Delsarte–Yudin bounds for 104 particles on the sphere S² with the double-Gaussian potential exp(−4r²) − 0.25 exp(−r²)

N = 104 classical particles lie on the unit sphere in ℝ³, and r is the chord between two. The energy E sums exp(−4r²) − 0.25 exp(−r²) over all 5356 pairs, and E₀ is its minimum. Particles may coincide.

Bounds are rounded outwards (lower ones down, upper ones up). Gaps and the slack on the trial come from the printed bounds, and shares of the slack are rounded so that they add up.

Write exp(−4r²) − 0.25 exp(−r²) as f(t), with t = x·y = 1 − r²/2. The zonal polynomials of S² are P₁ = t, P₂ = (3t² − 1)/2, P₃ = (5t³ − 3t)/2, P₄ = (35t⁴ − 30t² + 3)/8, P₅ = (63t⁵ − 70t³ + 15t)/8, … By the addition theorem, each structure factor S_k = 1 + (1/52) Σ_pairs P_k(t) is a sum of squares. For h = Σ c_k P_k,
E = 5408 c₀ − 52 h(1) + Σ_pairs (f − h) + 52 Σ_(k≥1) c_k S_k,
so E₀ ≥ 5408 c₀ − 52 h(1) if h ≤ f and c₁, c₂, … ≥ 0. Numerically f = 0.00114 + 0.0652 P₁ + 0.150 P₂ + 0.177 P₃ + 0.148 P₄ + 0.0999 P₅ + 0.0577 P₆ + 0.0293 P₇ + 0.0133 P₈ + … No coefficient with 1 ≤ k ≤ 20 is below −10⁻⁵.

Linear programs find h, and interval arithmetic proves h ≤ f. The dual optimum (uncertified) gives a particle w partners at each contact point t, and its first negative S_k shows the least degree worth trying next.
degree | t (w) with w ≥ 0.01 | f(t) | lower bound | next S_k ≤ −0.002 (k ≤ 30) | seconds
1 | 0.538 (103) | −0.074 | −399 | S₂ = −5.8 | 0.04
2 | 0.572 (103) | −0.074 | −395 | S₃ = −39 | 0.06
3 | −0.475 (41.9), 0.629 (61.1) | −0.013, −0.068 | −244 | S₄ = −35 | 0.06
4 | −1 (11.4), −0.297 (52.7), 0.673 (38.8) | −0.005, −0.019, −0.057 | −169 | S₅ = −41 | 0.08
5 | −0.777 (28.6), −0.011 (45.7), 0.756 (28.7) | −0.007, −0.033, −0.011 | −105.6 | S₆ = −32 | 0.1
7 | −0.863 (17.9), −0.348 (33.5), 0.324 (33.5), 0.841 (18.1) | −0.006, −0.017, −0.06, 0.098 | −48.0 | S₈ = −27 | 0.09
9 | −0.907 (12.2), −0.545 (24.6), −0.013 (29.2), 0.518 (24.6), 0.884 (12.5) | −0.006, −0.011, −0.033, −0.074, 0.197 | −34.88 | S₁₀ = −24 | 0.1
12 | −1 (2.1), …, −0.133 (22.8), 0.303 (21.7), 0.675 (16.4), 0.915 (8.3) | −0.005, …, −0.026, −0.058, −0.056, 0.296 | −32.8645 | S₁₃ = −20 | 0.09
30 | −0.976 (3.1), …, 0.542 (11.2), 0.725 (5), 0.795 (6.2), 0.931 (5.9) | −0.005, …, −0.074, −0.033, 0.028, 0.358 | −32.80934 | – | 0.2

The best of 19 descents has, numerically, the point group O and 5 kinds of site (24 + 24 + 24 + 24 + 8), with t from −1 to 0.944. Its S_k start 0, 0, 0, 2×10⁻¹⁰, 0, 1×10⁻⁸, 0, 5×10⁻⁸. Its verified energy gives −32.80934 ≤ E₀ ≤ −32.80926. Random positions average 6.13, so the correlation energy (the amount that the upper bound saves) is 38.94. Relative to the correlation energy, the gap is 940% at degree 1, 930% at 2, 542% at 3, 350% at 4, 187% at 5, 39% at 7, 5.3% at 9, 0.14% at 12 and 0.00021% at 30.

A short certificate is exactly
h = 0.00057 + 0.0643 P₁ + 0.1491 P₂ + 0.1754 P₃ + 0.1461 P₄ + 0.0984 P₅ + 0.0558 P₆ + 0.0278 P₇ + 0.0114 P₈ + 0.0039 P₉,
with h ≤ f proved on 23 subintervals. It has h(1) = 0.73277 against f(1) = 0.75, so E₀ ≥ −35.03. Its slack on the trial is 2.22. From unrounded values, the S_k supply under 0.1% of that. The table shares out the rest, assigning the trial's pairs to the nearest local minimum of f − h.
t | P₁, P₂, P₃, P₄, P₅, P₆, P₇, P₈, P₉ | f | h | pairs | share of slack
−0.903 | −0.903, 0.723, −0.486, 0.226, 0.021, −0.224, 0.357, −0.409, 0.38 | −0.00556 | −0.00557 | 808 | 13.8%
−0.553 | −0.553, −0.041, 0.407, −0.363, 0.036, 0.266, −0.304, 0.082, 0.184 | −0.01119 | −0.01123 | 1068 | 8.2%
−0.02 | −0.02, −0.499, 0.03, 0.374, −0.037, −0.31, 0.044, 0.27, −0.049 | −0.03222 | −0.03223 | 1548 | 17.0%
0.518 | 0.518, −0.098, −0.43, −0.316, 0.049, 0.31, 0.256, −0.022, −0.25 | −0.07419 | −0.07422 | 1128 | 15.8%
0.884 | 0.884, 0.672, 0.401, 0.116, −0.136, −0.317, −0.404, −0.392, −0.296 | 0.19711 | 0.19704 | 804 | 45.2%

The same h gives E₀ ≥ 0.000285N² − 0.366385N for every N.
N | lower | upper
102 | −34.41 | −32.29
103 | −34.72 | −32.55
104 | −35.03 | −32.80926
105 | −35.33 | −33.06
106 | −35.64 | −33.31